Second-order bounds on the dipole moment μ_z of benzo[c]thiophene

Benzo[c]thiophene, C₈H₆S, has the SMILES c1ccc2cscc2c1, whose order numbers its heavy atoms. It is held planar, with these (y, z) in Å and their images under y → −y: C1 (0.72, −1.86), C3 (−1.43, −0.69), C4 (−0.73, 0.56), C5 (−1.23, 1.85), S6 (0, 2.99). Hydrogens lie on the outer bisectors, with C–H = 1.09 Å. Ĥ is the Coulomb Hamiltonian of 8 of its 10 valence π electrons (62 electrons in all are frozen) in 8 orbitals: π₂² π₃² π₄² π₅² of Hartree–Fock (RHF) in 6-31G, and the 4 virtual π combinations closest to the STO-3G space. Its rounded integrals define a finite-basis problem, not the continuum one. Energies are in Eh, with totals counted from E(RHF) = −703.758 Eh. The Fock levels are π₂ −0.460 (27% on S6), π₃ −0.389 (18% each on C3 and C9), π₄ −0.330 (34% on S6), π₅ −0.273 (24% each on C5 and C7), π₆ 0.142 (19% each on C5 and C7), π₇ 0.272 (23% each on C1 and C2), π₈ 0.289 (19% each on C3 and C9) and π₉ 0.464 (19% each on C4 and C8). Percentages are uncertified weights of orbitals on atoms and, below, of vectors in excitations i → a of the RHF determinant (only the largest are listed).

ψ is the lowest of 900 ¹A₁ states (in C₂v), and A is the dipole moment μ_z, Σqz over all charges q, about the centre of nuclear charge (in D). Operators are projected on these states. Enclose ⟨A⟩ in ψ with a width quadratic in the error of the trial states φ: the normalized Møller–Plesset wavefunctions through a given order. A sharp floor under the second level may be used. Bounds are rounded outwards. Widths are taken from the printed bounds; other table entries, intermediate steps and diagnostics use unrounded values.

As exceptions, shares of the width and ratios quoted in the text come from the printed numbers. The bound s on the sine of φ's angle to ψ is rounded up.

The one-electron matrix of A has the rounded eigenvalues −9.7, −6, −3.1, 0.2, 5.2, 6.4, 11.2, 11.9, and the frozen electrons add −10.5. Filling the unrounded ones from either end with 4 pairs gives A₋ = −48 ≤ A ≤ A₊ = 59. The second ¹A₁ level (44% π₄ → π₆), rounded down, is β = 0.166. A verified Cholesky factorization of Ĥ − β plus a rank-one term proves that only ψ lies below it (this step needs the whole matrix, and is not timed below). Let E and a be the means in φ, r = (Ĥ − E)φ, σ = ‖r‖ and f = (A − a)φ. By Temple and Eckart, the sine of φ's angle to ψ is at most s = σ/√(σ² + (β − E)²).

For x ⊥ φ, subtracting [Ĥ, |x⟩⟨φ| − |φ⟩⟨x|] from A leaves ⟨A⟩ unchanged since ψ is an eigenstate (the hypervirial theorem). In φ, the mean becomes a′ = a − 2⟨r, x⟩ and the spread ρ = ‖f − Kx‖, where K is Ĥ − E projected off φ. Splitting ψ along and across φ then puts ⟨A⟩ between a′ ∓ 2sρ + s²(A∓ − a′ ∓ 2σ‖x‖), and solving Kx ≈ f removes the term linear in s.

Order 4 has E = −0.0787 and σ = 0.01625, so s = 0.01625/√(0.01625² + 0.2447²) ≈ 0.0663. It has a = −0.781, ‖f‖ = 8.181 and ⟨r, f⟩ = 0.00794. On f, K has mean 0.38670 and root mean square 0.40008, so the best multiple is x = (0.38670/0.40008²) f = 2.42 f, with ρ = 8.181×√(1 − (0.38670/0.40008)²) ≈ 2.10. With x minimizing ρ among m vectors f, Kf, …:
m | ms | ρ | ‖x‖ | a′ | 2sρ | lower | upper
0 | – | 8.18 | 0 | −0.781 | 1.08 | −2.1 | 0.6
1 | 2 | 2.10 | 19.8 | −0.819 | 0.278 | −1.4 | −0.2
2 | 6 | 0.848 | 21.6 | −0.835 | 0.112 | −1.16 | −0.45
4 | 11 | 0.348 | 22.1 | −0.843 | 0.0461 | −1.10 | −0.53
8 | 16 | 0.0510 | 22.3 | −0.846 | 0.00676 | −1.07 | −0.57
16 | 24 | 0.000641 | 22.3 | −0.845 | 8.49×10⁻⁵ | −1.06 | −0.57

At m = 8 the bounds are −0.846 − 0.00676 − 0.00439×(47.2 + 0.73) and −0.846 + 0.00676 + 0.00439×(59.8 + 0.73). The two terms in ρ are then 2.7% of the width, against 80% at m = 0. The last x is 62% π₄ → π₆ and 25% π₅ → π₇, and its largest contributions to a′ − a are −0.019 (π₄ → π₆), −0.0069 (π₅² → π₆²) and −0.0061 (π₅ → π₇).

Diagonalization gives −0.8447, from which these errors are counted. Each row uses the first m within 15% of its best width, and the last column divides its width by 0.112, the distance from RHF's −0.733 to the uncertified true −0.845 (A₋ or A₊ marks a bound no better than that):
φ | dimension | σ | s | error of a | of the last a′ | width at m = 0 | m used | lower | upper | relative width
RHF | 1 | 0.244 | 0.827 | 0.11 | −0.080 | 100 | 0 | A₋ | 57 | 940
order 1 | 81 | 0.102 | 0.406 | 0.14 | −0.00080 | 33 | 2 | −11 | 12 | 210
order 2 | 611 | 0.0530 | 0.215 | 0.17 | −0.0028 | 13 | 4 | −3.4 | 2.3 | 51
order 3 | 891 | 0.0293 | 0.120 | 0.12 | −0.00071 | 5.5 | 4 | −1.7 | 0.2 | 17
order 4 | 900 | 0.0162 | 0.0663 | 0.064 | −2.7×10⁻⁵ | 2.7 | 8 | −1.07 | −0.57 | 4.5
order 6 | 900 | 0.00487 | 0.0199 | 0.012 | 3.7×10⁻⁵ | 0.70 | 8 | −0.866 | −0.819 | 0.42
order 8 | 900 | 0.00144 | 0.00587 | 0.00057 | 4.3×10⁻⁶ | 0.21 | 16 | −0.8464 | −0.8426 | 0.034

For RHF the commutator gains less than 15%. From order 1 to order 8, s falls 69-fold, the plain width 160-fold and the corrected one 6100-fold. The RHF value, −0.7328999, is first excluded by order 6, and order 8 proves that correlation in this space lowers ⟨A⟩ by 0.1097 to 0.1136 D. ⟨A⟩ is negative, as order 4 is the first to prove. Of the uncertified shift, −0.112, changes of occupation (chiefly π₃ −0.053, π₅ −0.100, π₆ +0.104, π₇ +0.050 and π₈ +0.052) supply 0.157. The other −0.269 is off-diagonal, A_pq times the density matrix, with its largest terms from π₂–π₄ (2×7.48×(−0.0195) ≈ −0.29), π₇–π₉ (2×5.40×0.0110 ≈ 0.12) and π₄–π₆ (2×5.20×(−0.00894) ≈ −0.093).